Which orbitals give the best lower bound from a few operators: one C–N σ bond and two lone pairs of cytosine with its N1–C2 bond stretched to 2.50 Å

Cytosine (C₄H₅N₃O, SMILES Nc1cc[nH]c(=O)n1, with its heavy atoms numbered from the left), with its N1–C2 bond stretched from 1.35 to 2.50 Å. We keep 6 electrons in 4 atom-centred combinations of RHF/6-31G orbitals, and freeze the other 52. They are 1 = sp(N8), 2 = sp(N1→C2), 3 = sp(C2→N1), 4 = p(N1).

Let a_p and b_p remove an up and a down electron from orbital p, and E_pq = a_p†a_q + b_p†b_q. Then H = Σ h_pq E_pq + ½ Σ (pq|rs) (E_pq E_rs − δ_qr E_ps) is defined by these rounded integrals, with h_pq = h_qp and (pq|rs) = (qp|rs) = (rs|pq). Any others are set to zero. That can drop small repulsion integrals, apart from their mean field, which we add to h. With that and the rounding, this H is only a model of the active space. Energies are in millihartree.
h11 = −2029, h22 = −2281, h33 = −1842, h44 = −2164, h12 = −5, h13 = −65, h23 = −56
(11|11) = 765, (11|22) = 179, (11|33) = 303, (11|44) = 160, (22|22) = 664, (22|33) = 293, (22|44) = 579, (33|33) = 648, (33|44) = 247, (44|44) = 643
(13|13) = 3, (23|23) = 8, (24|24) = 39
(11|12) = 8, (11|13) = −5, (11|23) = −11, (22|12) = 7, (22|13) = −7, (22|23) = −13, (33|13) = −9, (33|23) = −17, (44|12) = 6, (44|13) = −6, (44|23) = −12

E₀ is the lowest energy of this finite-basis H for 6 electrons with total spin 0. ⟨H⟩ is linear in the moments γ_pq = ⟨E_pq⟩ and Γ(pq|rs) = ⟨E_pq E_rs⟩ − δ_qr γ_ps, the spin-free one- and two-electron reduced density matrices (RDMs). As H is real, we can take the state to be real, with γ_pq = γ_qp and Γ(pq|rs) = Γ(rs|pq) = Γ(qp|sr). Minimizing ⟨H⟩ over all values of the moments that meet a chosen set of necessary conditions is a semidefinite program, and gives a lower bound (the variational 2-RDM method, or bootstrap).

Our operators are the excitations E_pq, the triplet excitations M_pq = √6 b_p†a_q, the singlet pairs S_pq = b_q a_p + b_p a_q, the triplet pairs T_pq = √6 a_q a_p, the hole pairs S† and T†, and c_p = √2 a_p and c†. The square roots only clear fractions. Averaging a state over all directions of its spin leaves γ and Γ unchanged, so we always do so, for trial states too. Then γ and Γ determine the averages of our operators' products. Normal ordering gives
⟨M_pq†M_rs⟩ = 3δ_pr γ_qs − Γ(qp|rs) − 2Γ(qs|rp)
⟨S_pq†S_rs⟩ = Γ(pr|qs) + Γ(ps|qr)
⟨T_pq†T_rs⟩ = Γ(pr|qs) − Γ(ps|qr)
For holes, add 2δ_pq w_rs + 2δ_rs w_pq − δ_ps w_rq − δ_rq w_ps to each Γ(pq|rs), where w = δ − γ.

The N-representability conditions that we impose are:
- Sum rules, two for the number of electrons and one for the total spin: Σ γ_pp = 6, Σ_r Γ(pq|rr) = 5γ_pq and Σ_r Γ(pr|rq) = −γ_pq.
- Box bounds: 0 ≤ γ_pp ≤ 2, 0 ≤ Γ(pp|qq) ≤ 4, and any other γ is within ±1 and Γ within ±2.
- ⟨A†A⟩ ≥ 0 for each single operator A above.
- The square O†O has ⟨O†O⟩ ≥ 0 for every real combination O of the operators in a chosen basis, so that their moment matrix ⟨A†B⟩ is positive semidefinite. It has a block for each type of operator, and the constant 1 counts as type E. Complete blocks give the P (S, T), Q (S†, T†) and G (E, M) conditions. With only two holes, Q alone would already be exact.

This H is small enough to diagonalize, so we do that first. To make a trial state, we take the main kets of the exact lowest state, and optimize and round their amplitudes. This trial state, which we don't normalize, gives an upper bound. In its kets, pq creates the singlet pair a_p†b_q† + a_q†b_p†, and pp creates a_p†b_p†.
ψ = 50|11 23 44⟩ + 29|11 22 44⟩ + 22|11 33 44⟩ − 13|12 33 44⟩ + 10|13 22 44⟩ + |22 33 44⟩
Its energy is U ≈ −7734.729, and its correlation energy, counted from the determinant of its most occupied natural orbitals, is 56. The orbitals hold 1.92, 1.08, 1.00 and 2.00 electrons. By the gap we mean U minus the lower bound, and by a gain or loss a rise or fall of the lower bound. We also solve with complete blocks beforehand, and use that bound and E₀ to judge our progress and decide when to stop.

We start with these operators in the basis:
Complete blocks: E, T
The bound is then −7772.2.

A complete block is the same condition in any orbitals, but a few operators are not, and nor are the box bounds. We add up to 11 operators in these orbitals, and then start again in localized orbitals that span the same space. To set that budget, we made a first run in each set of orbitals, not shown here. Each could go past 11 operators while its gap was still large, but had to stop once it had 23 or more. They added 9 and 8 respectively. We took the smallest number, but at least 11. At each step we look for single operators or small groups that would rule out the current minimizer, and shortlist them, mainly by cheap estimates that use ψ. We try each candidate by solving again, and keep the one that raises the bound most per operator. Those that we show or work through are picked afterwards: the winner, and a sample that favours large gains and violations. Choices are made before rounding, and ties or very near ties are broken arbitrarily. Gains, losses and computed bounds follow from the rounded gaps, so a very small gain or loss shows as zero. Moments, matrix entries, weights and other diagnostics are each rounded from unrounded values, so they can disagree in the last digits, or show as zero when small. Numbers are computed in floating point unless they are called proved. Proved bounds are rounded outwards, and the windows between them come from the printed numbers, as do percentages. By the minimizer we mean the optimal moments, taken near their analytic centre if they aren't unique.

The dual solution is a certificate: it writes ⟨H⟩ as the bound plus nonnegative terms, such as weighted squares. A term's slack is its value in ψ, so the slacks add up to the gap and show where the bound, or ψ, falls short. In a tight certificate, an operator's square can therefore have a large weight only if the operator nearly annihilates ψ. A certificate's split into squares isn't unique, so squares that we quote in different places can come from different splits. If a square averages to −v at the minimizer, forcing it up to zero should raise the bound by about kv²/2, where k is its stiffness. A new operator often gains more than that, since it allows other squares too. One extra solve gives the stiffness of every square: 1/k = gᵀ(∇²Φ)⁻¹g, where g is the gradient of that average with respect to the independent moments, and Φ = −μ Σ log det is the interior-point solver's barrier, summed over the blocks and scalar inequalities, at the central path's point with μ = gap/200.

Step 1. The gap is 37.5. We try 22 candidates, and show 8.
Terms with most slack, taking at most one from each block: the square of E33 − 0.73 E32 + 0.46 E11 − 0.87 + … with weight 46 has 23.
(a) The minimizer has Γ(23|23) = −0.48 (0.19 in ψ; coefficient 8 in ⟨H⟩, counting every term with this moment). For A = S22†, B = S33† and C = S23†,
⟨A†A⟩ = 4 − 4γ22 + 2Γ(22|22) = 0.09
⟨A†B⟩ = 2Γ(23|23) = −0.97, ⟨B†B⟩ = 4 − 4γ33 + 2Γ(33|33) = 0.37
⟨A†C⟩ = −2γ23 + 2Γ(22|23) = −0.55, ⟨B†C⟩ = −2γ23 + 2Γ(23|33) = −0.78, ⟨C†C⟩ = 2 − γ22 − γ33 + Γ(22|33) + Γ(23|32) = 1.46
So O = A + 0.9B + 0.5C has ⟨O†O⟩ = −2.2, against 0.31 in ψ.
Adding S22†, S23† and S33† would give the enlarged matrix the lowest eigenvalue −1.1, whose eigenvector's square has stiffness 32, which suggests a gain of 19. They gain 21.9.
(b) The minimizer has Γ(23|23) = −0.48 (0.19 in ψ; coefficient 8 in ⟨H⟩), γ22 = 1.16, γ23 = 0.75, γ33 = 0.99, Γ(22|33) = 1.04, Γ(23|32) = 0.58, Γ(23|33) = 0.36 and Γ(33|33) = 0.16. For O = M23 − 0.9 M32 + 0.5 M33,
⟨O†O⟩ = [3γ33 − 2Γ(22|33) − Γ(23|32)] + 0.81[3γ22 − 2Γ(22|33) − Γ(23|32)] + 0.25[3γ33 − 3Γ(33|33)] + 5.4Γ(23|23) − 3Γ(23|33) − 0.9[3γ23 − 3Γ(23|33)] = 0.31 + 0.66 + 0.62 − 2.59 − 1.08 − 1.05 = −3.13, against 0.59 in ψ.
Adding M23, M32 and M33 would give eigenvalue −1.5 and stiffness 16, so we expect 18. They gain 26.6.
Gains from other candidates: M22, M23 and M32 → 26.2; M23 and M33 → 4.6; S22, S23 and S33 → 22.4; S13† and S22† → 0.8; S13† and S44† → 0.7; S23† and S33† → 0.9.
We keep M23, M32 and M33. To see why M23 and M33 go together, note that M23|11 33 44⟩ = −M33|11 23 44⟩. These kets have amplitudes 22 and 50 in ψ, so they cancel in M23 + 0.44 M33. Its square averages to 0.065 in ψ, against 0.57 for M23 alone. The new certificate has M33 in the square of M23 + 0.64 M33 − 0.39 M32, with weight 23, and its cross terms with M33 supply −34 of the coefficient −112 of γ23 in ⟨H⟩.

Step 2. The gap is 10.91. We try 22 candidates, and show 8.
Slack in each block or other part of the certificate, leaving out any that rounds to zero: single operators 0.1, E 9.6, M 1.2.
(a) The minimizer has Γ(23|44) = 1.27 (1.56 in ψ; coefficient −24 in ⟨H⟩), Γ(24|43) = −0.862 (−0.78 in ψ; coefficient 0 in ⟨H⟩), γ44 = 1.87 (2.00 in ψ), γ22 = 1.20, γ33 = 1.02, Γ(22|33) = 1.06, Γ(23|23) = 0.09, Γ(23|32) = 0.39 and Γ(44|44) = 1.74. For O = M44 − 0.8 M23 − 0.5 M32,
⟨O†O⟩ = [3γ44 − 3Γ(44|44)] + 0.64[3γ33 − 2Γ(22|33) − Γ(23|32)] + 0.25[3γ22 − 2Γ(22|33) − Γ(23|32)] + 2.6[Γ(23|44) + 2Γ(24|43)] − 2.4Γ(23|23) = 0.39 + 0.35 + 0.27 − 1.18 − 0.22 = −0.39, against 0.12 in ψ.
Adding M44 would give eigenvalue −0.21 and stiffness 13, so we expect 0.29. It gains 0.83.
(b) The minimizer has Γ(24|34) = 0.35 (0.00 in ψ; coefficient 0 in ⟨H⟩) and Γ(23|44) = 1.27 (1.56 in ψ; coefficient −24 in ⟨H⟩). For A = M43, B = M42 and C = M24,
⟨A†A⟩ = 3γ33 − 2Γ(33|44) − Γ(34|43) = 0
⟨A†B⟩ = 3γ23 − 2Γ(23|44) − Γ(24|43) = 0.47, ⟨B†B⟩ = 3γ22 − 2Γ(22|44) − Γ(24|42) = 0.39
⟨A†C⟩ = −3Γ(24|34) = −1.05, ⟨B†C⟩ = −3Γ(24|24) = 0.97, ⟨C†C⟩ = 3γ44 − 2Γ(22|44) − Γ(24|42) = 2.40
So O = A − 0.8B + 0.5C has ⟨O†O⟩ = −1.7, against 0.69 in ψ.
Adding M24, M42 and M43 would give eigenvalue −0.92 and stiffness 4.8, so we expect 2.0. They gain 2.29, though none of them helps alone.
(c) The minimizer has Γ(24|24) = −0.32 (0.00 in ψ; coefficient 39 in ⟨H⟩) and Γ(22|22) = 0.53. For O = S44† + 0.8 S22†,
⟨O†O⟩ = [4 − 4γ44 + 2Γ(44|44)] + 0.64[4 − 4γ22 + 2Γ(22|22)] + 3.2Γ(24|24) = 0.00 + 0.17 − 1.02 = −0.85, against 0.18 in ψ.
Adding S22† and S44† would give eigenvalue −0.53 and stiffness 91, so we expect 13, except that a gain can't exceed the gap. They gain 7.60.
Gains from other candidates: M22 → 0.65; M34, M42 and M43 → 2.28; S12† and S44† → 3.11; S33† and S44† → 1.09; T12† and T23† → 0.45.
We keep S22† and S44†. The new certificate has S22† in the square of S44† + 0.08 S22†, with weight 118, and its cross terms with S22† supply all of the coefficient 39 of Γ(24|24) in ⟨H⟩.

Step 3. The gap is 3.31. We try 22 candidates, and show 8.
Slack by part: single operators 0.11, E 2.04, M 0.93, S† 0.23.
add | lowest eigenvector of the enlarged matrix | eigenvalue −v | eigenvector's square in ψ | k | kv²/2 | gain
M12 | 0.7 M12 + 0.6 M23 + 0.3 M33 + 0.1 M32 | −0.087 | 0.017 | 64 | 0.24 | 0.25
M12, M21, M31 | 0.7 M23 + 0.5 M12 + 0.4 M33 − 0.2 M21 + … | −0.15 | 0.015 | 63 | 0.71 | 2.43
M21, M31 | 0.7 M23 + 0.5 M33 − 0.4 M32 − 0.3 M21 + … | −0.091 | 0.015 | 360 | 1.5 | 2.14
M31 | 0.6 M33 + 0.6 M23 − 0.6 M32 − 0.09 M31 | −0.011 | 0.017 | 1300 | 0.08 | 0.15
S13, S23, S33 | 0.9 S33 − 0.4 S23 − 0.4 S13 | −0.014 | 0.012 | 1300 | 0.13 | 0.12
S12† | 0.7 S12† − 0.6 S22† − 0.3 S44† | −0.042 | 0.0061 | 160 | 0.14 | 0.52
S23† | 0.8 S22† + 0.4 S44† + 0.4 S23† | −0.059 | 0.0001 | 34 | 0.06 | 0.53
T24†, T34† | 0.7 T24† + 0.7 T34† | −0.0043 | 0 | 780 | 0.01 | 0.00
We keep M21 and M31.

Step 4. The gap is 1.174. We try 21 candidates, and show 8.
Slack by part: single operators 0.11, E 0.79, M 0.04, S† 0.23.
Terms with most slack: the square of E11 + 0.75 E13 + 0.51 E33 − 2.33 + … with weight 66 has 0.42; the square of S44† + 0.09 S22† with weight 114 has 0.23; the square of S11† with weight 188 has 0.11.
(a) The minimizer has Γ(12|12) = −0.025 (0.006 in ψ; coefficient 0 in ⟨H⟩) and γ22 = 1.094 (1.081 in ψ). For A = S11†, B = S22† and C = S23†,
⟨A†A⟩ = 4 − 4γ11 + 2Γ(11|11) = 0
⟨A†B⟩ = 2Γ(12|12) = −0.05, ⟨B†B⟩ = 4 − 4γ22 + 2Γ(22|22) = 0.26
⟨A†C⟩ = 2Γ(12|13) = −0.08, ⟨B†C⟩ = −2γ23 + 2Γ(22|23) = −0.64, ⟨C†C⟩ = 2 − γ22 − γ33 + Γ(22|33) + Γ(23|32) = 1.44
So O = A + B + 0.5C has ⟨O†O⟩ = −0.20, against 0.002 in ψ.
Adding S11† and S23† would give eigenvalue −0.10 and stiffness 35, so we expect 0.18. They gain 0.661, and separately they gain 0.038 and 0.105.
(b) The minimizer has Γ(13|22) = 0.387 (0.364 in ψ; coefficient −14 in ⟨H⟩) and Γ(12|32) = −0.048 (−0.064 in ψ; coefficient 0 in ⟨H⟩). For A = M12, B = M32, C = M23 and D = M21,
⟨A†A⟩ = 3γ22 − 2Γ(11|22) − Γ(12|21) = 0.095
⟨A†B⟩ = −Γ(12|23) − 2Γ(13|22) = −0.296, ⟨B†B⟩ = 3γ22 − 2Γ(22|33) − Γ(23|32) = 0.85
⟨A†C⟩ = −3Γ(12|32) = 0.145, ⟨B†C⟩ = −3Γ(23|23) = −0.559, ⟨C†C⟩ = 3γ33 − 2Γ(22|33) − Γ(23|32) = 0.56
⟨A†D⟩ = −3Γ(12|12) = 0.08, ⟨B†D⟩ = −3Γ(12|32) = 0.14, ⟨C†D⟩ = 3γ13 − Γ(12|23) − 2Γ(13|22) = 0.57, ⟨D†D⟩ = 3γ11 − 2Γ(11|22) − Γ(12|21) = 2.56
So O = A + 0.8B + 0.7C − 0.2D has ⟨O†O⟩ = −0.12, against 0.011 in ψ.
Adding M12 would give eigenvalue −0.075 and stiffness 48, so we expect 0.14. It gains 0.298.
Gains from other candidates: M13 → 0.024; M22 → 0.143; S12† → 0.059; S13† → 0.001; T12†, T13† and T23† → 0.183; T24† and T34† → 0.098.
We keep S11† and S23†. Note that S22†|11 33 44⟩ = −S23†|11 23 44⟩. These kets have amplitudes 22 and 50 in ψ, so they cancel in S22† + 0.44 S23†. Its square averages to 0 in ψ, against 0.28 for S22† alone. The new certificate has S23† in the square of S11† + 0.53 S22† + 0.26 S23† + …, with weight 26.

With 9 operators added, the bound is −7735.242 and the gap is 0.513. We stop here, because little is left to gain in this way.

The sum-of-squares certificate for the conditions that we chose, rounded to rational numbers and verified in exact arithmetic, proves E₀ ≥ −7735.242. These are some of its main squares:
weight | operator | slack
209 | E13 + 0.13 E33 − 0.11 E22 − 0.32 + … | 0.09
186 | E33 + 0.39 E23 − 0.33 E22 − 0.9 + … | 0.13
20 | M23 + 0.67 M33 − 0.42 M32 − 0.28 M21 + … | 0.04
Note that E13|12 33 44⟩ = −|11 23 44⟩. These kets have amplitudes −13 and 50 in ψ, so they cancel in E13 − 0.26. Its square averages to 0.031 in ψ, against 0.11 for E13 alone.

With the trial state, we have proved −7735.242 ≤ E₀ ≤ −7734.728, a window of 0.514, or 0.92% of ψ's correlation energy. Our earlier diagonalization gave E₀ ≈ −7734.986, so the lower bound is off by 0.256 and the upper by 0.258.

Now take localized orbitals. In terms of the first set of orbitals χ, they are:
1 = sp(N8) ≈ 0.98χ1 − 0.14χ2 + 0.17χ3
2 = σ(N1–C2) ≈ 0.75χ2 + 0.66χ3
3 = p(N1) ≈ χ4
4 = σ*(N1–C2) ≈ 0.22χ1 + 0.65χ2 − 0.73χ3
The integrals are rounded afresh, so E₀ may change a little:
h11 = −2047, h22 = −2143, h33 = −2165, h44 = −1961, h12 = −1, h14 = 28, h24 = −217
(11|11) = 712, (11|22) = 230, (11|33) = 167, (11|44) = 293, (22|22) = 456, (22|33) = 421, (22|44) = 456, (33|33) = 643, (33|44) = 397, (44|44) = 499
(12|12) = 8, (14|14) = 36, (23|23) = 21, (24|24) = 172, (34|34) = 18
(11|12) = 10, (11|14) = 106, (11|24) = −59, (22|12) = −6, (22|14) = −43, (22|24) = 28, (33|12) = −32, (33|14) = −43, (33|24) = 163, (44|12) = 4, (44|14) = −38, (44|24) = −17
(12|24) = −34, (13|23) = −4, (13|34) = −4, (14|24) = −7, (23|34) = 19

As before, we first diagonalize H, solve with complete blocks, and make a trial state:
ψ = 200|11 22 33⟩ − 63|11 33 44⟩ − 7|11 24 33⟩ − 6|12 33 44⟩ − 4|11 22 44⟩ − 4|22 33 44⟩ + 3|14 22 33⟩
Its energy is U ≈ −7740.363, and its correlation energy, counted from its first ket, is 55. The orbitals hold 2.00, 1.82, 2.00 and 0.19 electrons, each rounded separately.

With the same starting basis, the bound is −7770.9.

Step 1. The gap is 30.5. We try 22 candidates, and show 11.
Terms with most slack: the square of S22† with weight 23 has 8; the square of E24 − 0.9 E11 − 0.6 E44 + 2.7 + … with weight 191 has 7; the square of M24 with weight 5.7 has 3.1.
(a) The minimizer has Γ(22|44) = 0.36 (0.01 in ψ) and Γ(24|24) = −0.82 (−0.57 in ψ; coefficient 172 in ⟨H⟩). For A = M24 and B = M42,
⟨A†A⟩ = 3γ44 − 2Γ(22|44) − Γ(24|42) = 0
⟨A†B⟩ = −3Γ(24|24) = 2.46, ⟨B†B⟩ = 3γ22 − 2Γ(22|44) − Γ(24|42) = 4.61
So O = A − 0.4B has ⟨O†O⟩ = −1.2, against 0.04 in ψ.
Adding M24 and M42 would give eigenvalue −1.1 and stiffness 28, so we expect 17. They gain 16.8.
(b) The minimizer has Γ(24|24) = −0.82 (−0.57 in ψ; coefficient 172 in ⟨H⟩), Γ(22|22) = 1.62 (1.81 in ψ), γ22 = 1.81, γ44 = 0.27 and Γ(44|44) = 0. For O = S22† + 0.4 S44†,
⟨O†O⟩ = [4 − 4γ22 + 2Γ(22|22)] + 0.16[4 − 4γ44 + 2Γ(44|44)] + 1.6Γ(24|24) = 0.00 + 0.47 − 1.31 = −0.84, against 0.026 in ψ.
Adding S22† and S44† would give eigenvalue −0.74 and stiffness 65, so we expect 18. They gain 17.6.
(c) The minimizer has γ44 = 0.27 (0.19 in ψ). For A = T14† and B = T24†,
⟨A†A⟩ = 6 − 3γ11 − 3γ44 + Γ(11|44) − Γ(14|41) = 0
⟨A†B⟩ = −3γ12 + Γ(12|44) − Γ(14|42) = −0.041, ⟨B†B⟩ = 6 − 3γ22 − 3γ44 + Γ(22|44) − Γ(24|42) = 0
So O = A + B has ⟨O†O⟩ = −0.082, against 0 in ψ.
Adding T14† and T24† would give eigenvalue −0.041 and stiffness 440, so we expect 0.4. They gain 0.8.
Gains from other candidates: M14 and M21 → 0.4; M14 and M41 → 1.8; S11 and S44 → 1.0; S22 and S44 → 12.9; S33 and S44 → 2.0; S12† and S22† → 0.2; S22† and S33† → 0.5; S22†, S33† and S44† → 20.7.
We keep S22† and S44†. Note that S22†|11 33 44⟩ = S44†|11 22 33⟩. These kets have amplitudes −63 and 200 in ψ, so they cancel in S22† + 0.32 S44†. Its square averages to 0.0001 in ψ, against 0.36 for S22† alone. The new certificate has S44† in the square of S22† + 0.33 S44†, with weight 30, and its cross terms with S44† supply 39 of the coefficient 172 of Γ(24|24) in ⟨H⟩.

Step 2. The gap is 12.89. We try 22 candidates, and show 8.
Slack by part: single operators 0.5, E 12.4.
(a) The minimizer has Γ(34|34) = −0.55 (−0.04 in ψ; coefficient 18 in ⟨H⟩) and Γ(23|23) = −0.13 (0.01 in ψ; coefficient 21 in ⟨H⟩). For A = S33†, B = S22† and C = S44†,
⟨A†A⟩ = 4 − 4γ33 + 2Γ(33|33) = 0
⟨A†B⟩ = 2Γ(23|23) = −0.25, ⟨B†B⟩ = 4 − 4γ22 + 2Γ(22|22) = 0.35
⟨A†C⟩ = 2Γ(34|34) = −1.09, ⟨B†C⟩ = 2Γ(24|24) = −1.04, ⟨C†C⟩ = 4 − 4γ44 + 2Γ(44|44) = 3.14
So O = A + 0.7B + 0.5C has ⟨O†O⟩ = −1.2, against 0.24 in ψ.
Adding S33† would give eigenvalue −0.70 and stiffness 8.9, so we expect 2.2. It gains 3.09.
(b) The minimizer has Γ(11|44) = 0.58 (0.37 in ψ). For A = M14 and B = M41,
⟨A†A⟩ = 3γ44 − 2Γ(11|44) − Γ(14|41) = 0
⟨A†B⟩ = −3Γ(14|14) = 0.69, ⟨B†B⟩ = 3γ11 − 2Γ(11|44) − Γ(14|41) = 5.01
So O = A − 0.1B has ⟨O†O⟩ = −0.088, against 0.040 in ψ.
Adding M14 and M41 would give eigenvalue −0.093 and stiffness 290, so we expect 1.3. They gain 1.79.
(c) The minimizer has Γ(34|34) = −0.55 (−0.04 in ψ; coefficient 18 in ⟨H⟩), Γ(22|22) = 1.80, Γ(23|23) = −0.13, Γ(24|24) = −0.52, Γ(33|33) = 1.83 and Γ(44|44) = 0.17. For O = S44 + 0.3 S22 + 0.3 S33,
⟨O†O⟩ = 2Γ(44|44) + 0.18Γ(22|22) + 0.18Γ(33|33) + 1.2Γ(24|24) + 1.2Γ(34|34) + 0.36Γ(23|23) = 0.34 + 0.32 + 0.33 − 0.62 − 0.66 − 0.05 = −0.34, against 0.33 in ψ.
Adding S22, S33 and S44 would give eigenvalue −0.28 and stiffness 23, so we expect 0.90. They gain 1.51.
Gains from other candidates: M11 and M14 → 1.10; M32 and M34 → 0.57; M34 and M43 → 2.71; S11† → 2.89; T13† and T23† → 0.50.
We keep S33†, which puts a singlet pair into p(N1). Since S33† puts an electron into the nearly full p(N1), it nearly annihilates ψ, and its square averages to only 0.0014 there. The new certificate has S33† in the square of S33† + 0.07 S44† + 0.06 S22†, with weight 41, and its cross terms with S33† supply 12 of the coefficient 18 of Γ(34|34) in ⟨H⟩.

Step 3. The gap is 9.80. We try 22 candidates, and show 7.
Terms with most slack: the square of E11 + 0.83 E14 − 0.25 E24 − 2.19 + … with weight 171 has 4.2.
add | eigenvector | −v | in ψ | k | kv²/2 | gain
M23, M34 | 0.9 M34 − 0.5 M23 | −0.19 | 0.11 | 73 | 1.3 | 1.44
S22, S24, S44 | 0.8 S44 − 0.6 S24 + 0.2 S22 | −0.062 | 0.0050 | 630 | 1.2 | 1.34
S11† | 0.8 S11† + 0.5 S22† + 0.3 S44† + 0.1 S33† | −0.13 | 0.036 | 110 | 0.93 | 2.70
S14† | 0.8 S33† − 0.6 S14† + 0.2 S22† + 0.1 S44† | −0.076 | 0.0077 | 310 | 0.90 | 1.15
S24† | 0.7 S33† + 0.7 S24† + 0.1 S22† + 0.06 S44† | −0.25 | 0.002 | 120 | 3.8 | 4.52
T13†, T23† | 0.7 T13† − 0.7 T23† | −0.027 | 0 | 840 | 0.31 | 0.48
T13†, T34† | 0.7 T13† − 0.7 T34† | −0.0051 | 0 | 940 | 0.01 | 0.02
We keep S24†, which puts a singlet pair into σ(N1–C2) and σ*(N1–C2).

Step 4. The gap is 5.28. We try 22 candidates, and show 9.
Slack by part: single operators 0.4, E 4.6, S† 0.3.
Terms with most slack: the square of E14 + 0.86 E11 + 0.12 E41 − 1.6 + … with weight 144 has 3.6.
(a) The minimizer has Γ(11|44) = 0.43 (0.37 in ψ) and Γ(12|14) = 0.04 (0.00 in ψ; coefficient 0 in ⟨H⟩). For A = M14 and B = M21,
⟨A†A⟩ = 3γ44 − 2Γ(11|44) − Γ(14|41) = 0
⟨A†B⟩ = −3Γ(12|14) = −0.120, ⟨B†B⟩ = 3γ11 − 2Γ(11|22) − Γ(12|21) = 0.54
So O = A + 0.2B has ⟨O†O⟩ = −0.026, against 0.030 in ψ.
Adding M14 and M21 would give eigenvalue −0.025 and stiffness 410, so we expect 0.13. They gain 0.40.
(b) The minimizer has Γ(14|14) = −0.22 (−0.04 in ψ; coefficient 36 in ⟨H⟩) and Γ(12|14) = 0.04 (0.00 in ψ; coefficient 0 in ⟨H⟩). For A = S11†, B = S24† and C = S44†,
⟨A†A⟩ = 4 − 4γ11 + 2Γ(11|11) = 0
⟨A†B⟩ = 2Γ(12|14) = 0.08, ⟨B†B⟩ = 2 − γ22 − γ44 + Γ(22|44) + Γ(24|42) = 0.02
⟨A†C⟩ = 2Γ(14|14) = −0.44, ⟨B†C⟩ = −2γ24 + 2Γ(24|44) = 0.14, ⟨C†C⟩ = 4 − 4γ44 + 2Γ(44|44) = 3.45
So O = A − 0.7B + 0.2C has ⟨O†O⟩ = −0.18, against 0.088 in ψ.
Adding S11† would give eigenvalue −0.14 and stiffness 240, so we expect 2.4. It gains 3.65.
(c) The minimizer has Γ(12|24) = 0.04 (−0.02 in ψ; coefficient −68 in ⟨H⟩) and γ14 = −0.02 (0.02 in ψ; coefficient 56 in ⟨H⟩). For A = S12† and B = S24†,
⟨A†A⟩ = 2 − γ11 − γ22 + Γ(11|22) + Γ(12|21) = 0
⟨A†B⟩ = −γ14 + Γ(12|24) + Γ(14|22) = 0.041, ⟨B†B⟩ = 2 − γ22 − γ44 + Γ(22|44) + Γ(24|42) = 0.02
So O = A − 0.8B has ⟨O†O⟩ = −0.053, against less than 0.0001 in ψ.
Adding S12† would give eigenvalue −0.050 and stiffness 290, so we expect 0.36. It gains 0.92.
Gains from other candidates: M14 and M22 → 0.36; M14, M24 and M42 → 0.70; M14 and M41 → 1.69; S14† → 0.02; T13† and T23† → 0.26; T14† and T24† → 0.26.
We keep S11†, which puts a singlet pair into sp(N8). Note that S11†|22 33 44⟩ = S44†|11 22 33⟩. These kets have amplitudes −4 and 200 in ψ, so they cancel in S11† + 0.02 S44†. Its square averages to 0 in ψ, against 0.0014 for S11† alone. The new certificate has S11† in the square of S11† − 0.08 S24† + 0.05 S44† + 0.03 S22† + …, with weight 125, and its cross terms with S11† supply 25 of the coefficient 36 of Γ(14|14) in ⟨H⟩.

Step 5. The gap is 1.629. We try 20 candidates, and show 8.
Slack by part: single operators 0.18, E 1.10, S† 0.35.
Terms with most slack: the square of E11 + 0.49 E14 − 0.48 E24 − 2.67 + … with weight 304 has 0.64; the square of S11† + 0.55 S33† + 0.14 S22† + 0.12 S24† + … with weight 51 has 0.34; the square of S12† with weight 56 has 0.18.
(a) The minimizer has Γ(11|14) = 0.000 (0.025 in ψ; coefficient 212 in ⟨H⟩). For A = S11†, B = S14† and C = S44†,
⟨A†A⟩ = 4 − 4γ11 + 2Γ(11|11) = 0.005
⟨A†B⟩ = −2γ14 + 2Γ(11|14) = −0.014, ⟨B†B⟩ = 2 − γ11 − γ44 + Γ(11|44) + Γ(14|41) = 0.011
⟨A†C⟩ = 2Γ(14|14) = −0.13, ⟨B†C⟩ = −2γ14 + 2Γ(14|44) = −0.05, ⟨C†C⟩ = 4 − 4γ44 + 2Γ(44|44) = 3.56
So O = A + 0.7B + 0.05C has ⟨O†O⟩ = −0.017, against 0.0014 in ψ.
Adding S14† would give eigenvalue −0.017 and stiffness 2100, so we expect 0.30. It gains 0.899.
(b) The minimizer has γ44 = 0.204 (0.187 in ψ) and Γ(11|24) = −0.061 (−0.086 in ψ; coefficient −118 in ⟨H⟩). For A = T12† and B = T14†,
⟨A†A⟩ = 6 − 3γ11 − 3γ22 + Γ(11|22) − Γ(12|21) = 0
⟨A†B⟩ = −3γ24 + Γ(11|24) − Γ(12|41) = 0.0041, ⟨B†B⟩ = 6 − 3γ11 − 3γ44 + Γ(11|44) − Γ(14|41) = 0
So O = A − B has ⟨O†O⟩ = −0.0082, against 0 in ψ.
Adding T12† and T14† would give eigenvalue −0.0041 and stiffness 3800, so we expect 0.032. They gain 0.052.
(c) The minimizer has γ44 = 0.204 (0.187 in ψ) and γ12 = 0.026 (0.019 in ψ; coefficient −2 in ⟨H⟩). For A = T14† and B = T24†,
⟨A†A⟩ = 6 − 3γ11 − 3γ44 + Γ(11|44) − Γ(14|41) = 0
⟨A†B⟩ = −3γ12 + Γ(12|44) − Γ(14|42) = −0.009, ⟨B†B⟩ = 6 − 3γ22 − 3γ44 + Γ(22|44) − Γ(24|42) = 0
So O = A + B has ⟨O†O⟩ = −0.018, against 0 in ψ.
Adding T14† and T24† would give eigenvalue −0.0092 and stiffness 840, so we expect 0.036. They gain 0.051.
Gains from other candidates: M14 and M22 → 0.310; M14 and M44 → 0.083; S22, S24 and S44 → 0.032; S12† → 0.639; T12† and T24† → 0.031.
We keep S14†, which puts a singlet pair into sp(N8) and σ*(N1–C2). Since S14† puts an electron into the nearly full sp(N8), it nearly annihilates ψ, and its square averages to only 0.0008 there. The new certificate has S14† in the square of S11† + 0.41 S14† + 0.14 S22† + 0.04 S24† + …, with weight 191, and its cross terms with S14† supply 5.8 of the coefficient 8 of Γ(12|44) in ⟨H⟩.

Step 6. The gap is 0.730. We try 18 candidates, and show 7.
add | eigenvector | −v | in ψ | k | kv²/2 | gain
M23, M32, M34 | 0.7 M34 − 0.7 M32 − 0.2 M23 | −0.023 | 0.0092 | 780 | 0.21 | 0.442
M32, M34, M43 | 0.9 M34 − 0.5 M32 − 0.06 M43 | −0.026 | 0.011 | 790 | 0.27 | 0.470
S22, S24, S44 | 0.7 S44 − 0.7 S24 + 0.2 S22 | −0.016 | 0.0045 | 1100 | 0.14 | 0.192
S12† | 0.7 S12† − 0.5 S22† − 0.4 S24† − 0.2 S44† + … | −0.012 | <0.0001 | 620 | 0.045 | 0.119
S23†, S34† | 0.8 S23† + 0.6 S34† | −0.025 | 0 | 730 | 0.23 | 0.649
T13†, T23† | 0.7 T13† + 0.7 T23† | −0.0016 | 0 | 8000 | 0.010 | 0.014
T14†, T24† | 0.7 T14† − 0.7 T24† | −0.0016 | 0 | 8000 | 0.010 | 0.014
We keep S23† and S34†.

With 8 operators added, the bound is −7740.444 and the gap is 0.081. We stop here, because little is left to gain in this way.

The sum-of-squares certificate for the conditions that we chose, rounded to rational numbers and verified in exact arithmetic, proves E₀ ≥ −7740.445. These are some of its main squares:
weight | operator | slack
194 | E24 − 0.58 E11 − 0.35 E12 + 1.69 + … | 0.048
156 | E12 + 0.35 E14 + 0.16 E22 − 0.52 + … | 0.008
43 | S22† + 0.59 S24† + 0.37 S14† + 0.3 S44† | 0.001

With the trial state, we have proved −7740.445 ≤ E₀ ≤ −7740.363, a window of 0.082, or 0.15% of ψ's correlation energy. Our earlier diagonalization gave E₀ ≈ −7740.373, so the lower bound is off by 0.072 and the upper by 0.010.

Each set of orbitals has its own trial state, and complete blocks would leave them gaps of 0.257 and 0.009. So to compare them, we give how far each gap is above that:
operators added, at most | atom-centred orbitals | localized orbitals
0 | 37.2 | 30.5
2 | 37.2 | 12.88
4 | 10.65 | 5.27
5 | 3.05 | 1.620
7 | 0.917 | 0.721
9 | 0.256 | 0.072
The search in localized orbitals stopped at 8 operators, so its column can't improve beyond that.